Stark shift of HBaF at 50 kV/cm

Treat HBaF as a rigid rotor with principal axes a, b and c, ignoring nuclear spin. Its calculated dipole (B3LYP/def2-TZVPPD) is 3.08 D along the a axis and 6.28 D along the b axis. With no angular momentum about the field, a state is a function of the field's direction n = (x, y, z) in the frame (a, b, c). In GHz, with its rounded rotational constants, a coupling of 0.5034 per D·kV/cm and L = −i n×∇ on the unit sphere,

H = 120 L_x² + 6.13 L_y² + 5.83 L_z² − 78x − 158y.

Bound its lowest eigenvalue E, and how well 50 kV/cm orients the dipole. All claims are about this model, not about experiment.

Bounds, including derived ones and any figure marked "at least", are rounded outwards (lower ones down, upper ones up), and the field term's minimum is rounded down. Gaps and percentages come from the printed bounds.

The field term alone gives E ≥ −176.205. To use the kinetic energy, take Barta's bound E ≥ min Hψ/ψ with ψ = exp(k·n). The linear part of this local energy is (11.96k_x − 78)x + (125.83k_y − 158)y, when k_z = 0, and the rest is −120(n×k)_x² − 6.13(n×k)_y² − 5.83(n×k)_z². Cancelling the linear part, with k ≈ (6.52, 1.26, 0), proves E ≥ −450, worse than before. The better choice k = (0.9, 0.7, 0) has

Hψ/ψ ≈ −67.24x − 69.92y − 2.86x² + 7.35xy − 4.72y² − 63.77z².

Add 63.8(x² + y² + z² − 1), which is zero, and complete the squares:

60.94(x + 0.06027y − 0.5516)² + 58.86(y − 0.5596)² + 0.0347z² − 100.77.

Done in exact fractions, this gives E ≥ −100.8.

From above, k = (1.6, 1, 0) has |⟨n⟩| = coth 2|k| − 1/(2|k|) = 0.73606, with |k| = 1.8868, and energy (0.73606/1.8868)(5.98·1.6² + 62.915·1² − 78·1.6 − 158·1). Hence E ≤ −79.8.

For a convergent ladder, keep the spherical harmonics up to J, and within the rest replace the field term by its minimum, about −176.205. That lowers H and leaves only shell J + 1 coupled; higher shells lie above 5.83(J + 2)(J + 3) − 176.205. At J = 0 the coupled levels solve E = −78²/[3(−164.2 − E)] − 158²/[3(−50.4 − E)], the rest of shell 1 lies at −50.1, and the bound is the least of all these.

J | lower | Ritz (upper) | gap/|E| | time
0 | −182 | 0 | 223% | 5 ms
1 | −158 | −68 | 110% | 4 ms
2 | −126 | −80 | 56% | 5 ms
3 | −85.1 | −81.5 | 4.4% | 7 ms
4 | −81.770 | −81.734 | 0.044% | 7 ms
5 | −81.7516 | −81.7503 | 0.0016% | 10 ms
6 | −81.751044 | −81.751011 | 4.0×10⁻⁵% | 10 ms
7 | −81.751032 | −81.751031 | 1.2×10⁻⁶% | 20 ms

So the exponentials miss E by 23% from below and 2.4% from above, and the ladder passes them at J = 3 and J = 2. Second-order perturbation theory, −(78²/11.96 + 158²/125.83)/3 = −236, is too low by at least 150. Harmonic libration about the field, with quanta 45.33 and 185.5, gives half their sum less 176.205, or −60.79, too high by at least 20. Taken alone, the dipole along a gives [−50.535, −50.534] and the dipole along b gives [−55.965, −55.964]; their sum is too low by at least 24.

E is concave in the field, and its slope against the relative field is −√(78² + 158²)⟨cos⟩, for the angle between dipole and field. At 49.5 and 50.5 kV/cm it is at least −80.624 and −82.8816, against at most −81.751 midway. So (−80.624 + 81.751)/0.01 ≤ √(78² + 158²)⟨cos⟩ ≤ (−81.751 + 82.8816)/0.01, and for HBaF ⟨cos⟩ lies in [0.6395, 0.6417]. The last Ritz state has ⟨n⟩ = (0.586, 0.425, 0), uncertified, for a dipole along (0.443, 0.897, 0). The next eigenvalue of this H, 11.96 above E without a field, lies in [−42.81384, −42.81381] by the last row's matrices, which is 38.9371 to 38.9373 above it.

Gaps and ratios use the printed bounds unless stated. Intermediate decimals and uncertified values are each rounded from full precision, but the libration estimate uses the printed ones. The comparisons with E use the table's best bounds, which are tighter than the worked exponentials'.